Building a superpotential for the attractive Hellmann potential, one function at a time

In the continuum in three dimensions, H = −½∇² + V(r) in atomic units, with V(r) = −(1 + 4e^(−2r))/r. Bound the lowest level E with ℓ = 0 and with ℓ = 1 by factorizing H. Errors are relative to the binding energy.

Bounds are rounded outwards (lower ones down, upper ones up). Errors come from the printed numbers, unless stated otherwise.

For ℓ = 0 and any φ(r), let A = d/dr − 1/r + φ. On reduced radial functions H = ½A†A + L, where L = V + ½(φ′ + 2φ/r − φ²), so E ≥ inf L (Barta), as A†A ≥ 0. If the solution of Au = 0 has a finite norm and energy, it gives the upper bound ⟨L⟩. Maximizing inf L is a convex problem. Of 27 candidate terms, each step adds the one that does best and can be rounded and proved in interval arithmetic, with near ties going to the shorter formula. A few of the others, picked by rank, are compared with it, using unrounded and uncertified optima. The tables give each step's bounds, L at a few radii, and the time to round and prove the lower bound. Errors are measured from the middle of the node count's interval.

1. Alone, 1/(1 + r) leaves an error of 24%. Using e^(−r) instead would make it 1.3 times as large, and using a constant instead would make it 4.1 times as large. With φ = 6/(1 + r), L = −1/r + 6/(r(1 + r)) − 21/(1 + r)² − 4e^(−2r)/r ≥ −8.02, tightest at r ≈ 0.22. Here u = r (1 + r)⁻⁶.
2. Adding a constant removes 97% of the error. That gain would be 99% as large with r e^(−r), 96% with r e^(−r²) and under 1% with 1/r. With φ = 1.63/(1 + r) + 3.417, L = 2.417/r − 5.8379445 + 1.63/(r(1 + r)) − 5.56971/(1 + r) − 2.14345/(1 + r)² − 4e^(−2r)/r ≥ −6.5, tightest at r ≈ 0.18 and 1.6. Here u = r (1 + r)^(−1.63) exp(−3.417r).
3. Adding e^(−5r) removes 95% of the error. That gain would be 99% as large with r e^(−2r), 87% with r e^(−4r²) and under 1% with 1/r. With φ = 1.732/(1 + r) + 3.358 − 0.09e^(−5r), L = 2.358/r − 5.638082 + 1.732/(r(1 + r)) − 5.816056/(1 + r) − 2.365912/(1 + r)² − 4e^(−2r)/r − 0.09e^(−5r)/r + 0.52722e^(−5r) + 0.15588e^(−5r)/(1 + r) − 0.00405e^(−10r) ≥ −6.4521, tightest at r ≈ 0.22.
4. Adding r/√(0.25 + r²) removes 96% of the error. That gain would be 99% as large with r e^(−5r). With φ = 1.7816/(1 + r) + 3.30247 − 0.08407e^(−5r) + 0.03146r/√(0.25 + r²), φ′ = −1.7816/(1 + r)² + 0.42035e^(−5r) + 0.06292/(1 + 4r²)^(3/2) and L ≥ −6.44947, tightest at r ≈ 0.15 and 0.59.

A validated node count gives −6.44934730 < E < −6.44934729.
step | lower | error | upper | error | L(0.04) | L(0.14) | L(0.29) | L(0.52) | L(1) | time
1 | −8.02 | 24% | −6.30 | 2.3% | 7.50 | −7.30 | −7.75 | −6.14 | −3.79 | 10 ms
2 | −6.5 | 0.79% | −6.449294 | 0.00083% | −5.879 | −6.489 | −6.475 | −6.439 | −6.468 | 40 ms
3 | −6.4521 | 0.043% | −6.449347201 | 1.5×10⁻⁶% | −6.4354 | −6.4497 | −6.4513 | −6.4475 | −6.4515 | 0.1 s
4 | −6.44947 | 0.0019% | −6.44934716 | 2.1×10⁻⁶% | −6.44878 | −6.44946 | −6.44945 | −6.44946 | −6.44672 | 0.2 s

Refitting without one term multiplies the final unrounded error by 3700 (1/(1 + r)), 640 (a constant), 120 (e^(−5r)) and 23 (r/√(0.25 + r²)). At step 2 the dual optimum (uncertified), the lowest-energy distribution that these terms can't rule out, puts probabilities 0.8108 and 0.1892 at r ≈ 0.1786 and 1.649. Its ⟨r⟩ ≈ 0.457 and ⟨V⟩ ≈ −17.4 compare with the true 0.328 and −17.3.

For ℓ = 1, L = V + ½(φ′ + 4φ/r − φ²).

1. Alone, 1/√r leaves an error of 17%. Using 1/(1 + r) instead would make it 1.6 times as large, and using e^(−0.5r) instead would make it 4.7 times as large. With φ = 1.31/√r, L = 2.2925/r^(3/2) − 1.85805/r − 4e^(−2r)/r ≥ −0.183, tightest at r ≈ 3.3. Here u = r² exp(−2.62√r).
2. Adding r e^(−r²) removes 38% of the error. That gain would be 95% as large with e^(−0.2r). With φ = 1.2/√r + 0.26r e^(−r²), L = 2.1/r^(3/2) − 1.72/r − 4e^(−2r)/r + 0.65e^(−r²) − 0.312√r e^(−r²) − 0.26r²e^(−r²) − 0.0338r²e^(−2r²) ≥ −0.173, tightest at r ≈ 1.6 and 3.1. Here u = r² exp(0.13e^(−r²) − 2.4√r).
3. Adding r/√(100 + r²) removes 45% of the error. That gain would be 85% as large with r/(100 + r²). With φ = 1.15/√r + 0.36r e^(−r²) + 0.26r/√(100 + r²), L = 2.0125/r^(3/2) − 1.66125/r + 0.65/√(100 + r²) − 0.299√r/√(100 + r²) − 0.0338r²/(100 + r²) − 0.13r²/(100 + r²)^(3/2) − 4e^(−2r)/r + 0.9e^(−r²) − 0.414√r e^(−r²) − 0.36r²e^(−r²) − 0.0936r²e^(−r²)/√(100 + r²) − 0.0648r²e^(−2r²) ≥ −0.1657, tightest at r ≈ 1.5 and 3.9.

A validated node count gives −0.156903 < E < −0.156902.
step | lower | error | upper | error | L(0.5) | L(1.8) | L(3.3) | L(5.6) | L(10) | time
1 | −0.183 | 17% | −0.1536 | 2.1% | −0.175 | −0.144 | −0.182 | −0.159 | −0.113 | 10 ms
2 | −0.173 | 10% | −0.1510 | 3.8% | −0.165 | −0.171 | −0.173 | −0.149 | −0.106 | 40 ms
3 | −0.1657 | 5.6% | −0.15647 | 0.28% | −0.1384 | −0.1609 | −0.1638 | −0.1606 | −0.1449 | 80 ms

At step 3 the dual optimum (uncertified), the lowest-energy distribution that these terms can't rule out, puts probabilities 0.0204, 0.1940 and 0.7856 at r ≈ 0.411, 1.51 and 4.04. Its ⟨r⟩ ≈ 3.48 and ⟨V⟩ ≈ −0.485 compare with the true 3.64 and −0.465.

These factorizations alone put the excitation energy between 6.2836 and 6.2930.